Certifying the spin gap of a C₁₁H₁₁ anion with one pentagon in the Hubbard model

The neutral parent is C₁₁H₁₁, with the SMILES [CH2]C(=C)C1=C(C=C)C(=C)C=C1. Its 11 carbons, numbered in that order, have one π orbital each, and the 11 bonds are 1–2–3, 4–5–6–7, 8–9, 10–11, 2–4, 4–11, 5–8 and 8–10. The Hamiltonian is H = −t Σ hᵢⱼ + U Σ nᵢ↑nᵢ↓, where hᵢⱼ = Σσ (c†ᵢσ cⱼσ + h.c.) hops along a bond. Here t = 1 and U = 2, so energies are in units of t.

For 12 π electrons in this finite lattice model, E(S) is the lowest energy with total spin S. Which spin lies lowest, and by how much?

Bounds are rounded outwards (lower ones down, upper ones up). Gaps and ratios come from the rounded numbers.

The Hückel levels are −2.364, −1.651, −1.286, −0.869, −0.407, 0, 0.217, 0.934, 1.342, 1.888 and 2.197, so 12 free electrons close a shell below a gap of 0.217. Atom by atom, the frontier orbitals are (0.71, 0, −0.71, 0, 0, 0, 0, 0, 0, 0, 0) at 0 and (0.15, −0.03, 0.15, −0.29, 0.32, 0.07, −0.33, 0.15, −0.69, 0.34, −0.22) at 0.217. The table has the first four of the six possible spins.

S | multiplets | free electrons | E(S) ≤ (Lanczos vector)
0 | 60,984 | −13.15 | −7.5027
1 | 98,010 | −12.94 | −7.5308
2 | 45,375 | −11.60 | −6.5752
3 | 8,470 | −9.39 | −5.0575

The trial states suggest Δ = E(0) − E(1) ≈ 0.0281, but a positive lower bound on Δ needs a lower bound on E(0) above −7.5308. We minimize ⟨H⟩ over moments for which ⟨A†B⟩ is a positive semidefinite matrix, and verify the dual solution in interval arithmetic. The sector enters as ⟨A†Z⟩ = 0 for Z = Σnᵢ − 12 and the total Sᶻ − S and S⁺, which annihilate a multiplet's top state. Moments are averaged over the symmetry (1↔3). Rung 0 draws A and B from 1, cᵢσ, nᵢ, nᵢ↑nᵢ↓, cᵢ↑cᵢ↓ and the spins Sᵢ, and each later rung adds a family, all together with adjoints, spin-rotated images and i ↔ j.

rung | added | moments | seconds | E(0) ≥ | E(1) ≥ | Δ ≥ | Δ ≤
0 | – | 341 and 625 | 0.8 | −11.0568 | −10.9380 | −3.5260 | 3.4353
1 | nᵢ↓cᵢ↑ on the 11 atoms | 478 and 899 | 1.2 | −8.1826 | −7.9507 | −0.6518 | 0.4480
2 | Sᶻᵢcⱼ↑ + S⁻ᵢcⱼ↓ on the 11 bonds | 972 and 1927 | 6.0 | −7.8240 | −7.7033 | −0.2932 | 0.2006
3 | Sᶻᵢcₖ↑ + S⁻ᵢcₖ↓ on the 15 pairs i, k two bonds apart | 2077 and 4408 | 47 | −7.6818 | −7.6310 | −0.1510 | 0.1283

No rung proves Δ > 0: the last leaves 0.1791 between the bounds on E(0), which is 6.4 times the expected gap. The differences of each rung's two lower bounds, −0.2319, −0.1207 and −0.0508 from rung 1 on, are only estimates, and rungs 1, 2 and 3 have the sign opposite to the trial states'.

Fixing Sᶻ = 0 alone could never prove this order, since the triplet has such a component too. At rung 2 the bound with no condition on the spin is −7.8251, against −7.8240 for S = 0.

Some uncertified moments at rung 3, beside the symmetry-averaged trial states', are:

moment | S = 0, optimum | S = 0, trial | S = 1, optimum | S = 1, trial
⟨Sᶻ₁⟩ | 0.000 | 0.000 | 0.296 | 0.299
⟨Sᶻ₂⟩ | 0.000 | 0.000 | −0.056 | −0.066
⟨Sᶻ₄⟩ | 0.000 | 0.000 | 0.040 | 0.039
⟨Sᶻ₅⟩ | 0.000 | 0.000 | 0.045 | 0.045
⟨Sᶻ₆⟩ | 0.000 | 0.000 | −0.010 | −0.017
⟨Sᶻ₇⟩ | 0.000 | 0.000 | 0.065 | 0.050
⟨Sᶻ₈⟩ | 0.000 | 0.000 | −0.022 | −0.032
⟨Sᶻ₉⟩ | 0.000 | 0.000 | 0.285 | 0.328
⟨h₁₂⟩ | 1.171 | 1.209 | 1.169 | 1.191
⟨h₂₄⟩ | 0.806 | 0.712 | 0.801 | 0.760
⟨h₄₅⟩ | 1.075 | 1.077 | 1.053 | 1.077
⟨h₄,₁₁⟩ | 1.070 | 1.151 | 1.090 | 1.109
⟨h₅₆⟩ | 0.935 | 0.866 | 0.928 | 0.871
⟨h₅₈⟩ | 0.928 | 0.974 | 0.944 | 0.973
⟨h₆₇⟩ | 1.545 | 1.603 | 1.546 | 1.602
⟨h₈₉⟩ | 1.175 | 1.048 | 1.137 | 1.097
electrons per orbital at −0.407 | 1.894 | 1.916 | 1.875 | 1.924
electrons per orbital at 0.000 | 1.057 | 1.000 | 1.005 | 1.000
electrons per orbital at 0.217 | 0.939 | 1.017 | 0.998 | 1.015
electrons per orbital at 0.934 | 0.117 | 0.121 | 0.135 | 0.106

For other values of U the first rungs give these lower bounds on Δ.

U | E(1) ≤ | E(0) ≤ | difference | rung 1 | rung 2
1 | −10.049 | −10.025 | 0.024 | −0.348 | −0.158
4 | −3.409 | −3.384 | 0.025 | −1.137 | −0.533
8 | 2.684 | 2.702 | 0.018 | −1.559 | −0.734
16 | 12.096 | 12.106 | 0.010 | −1.732 | −0.787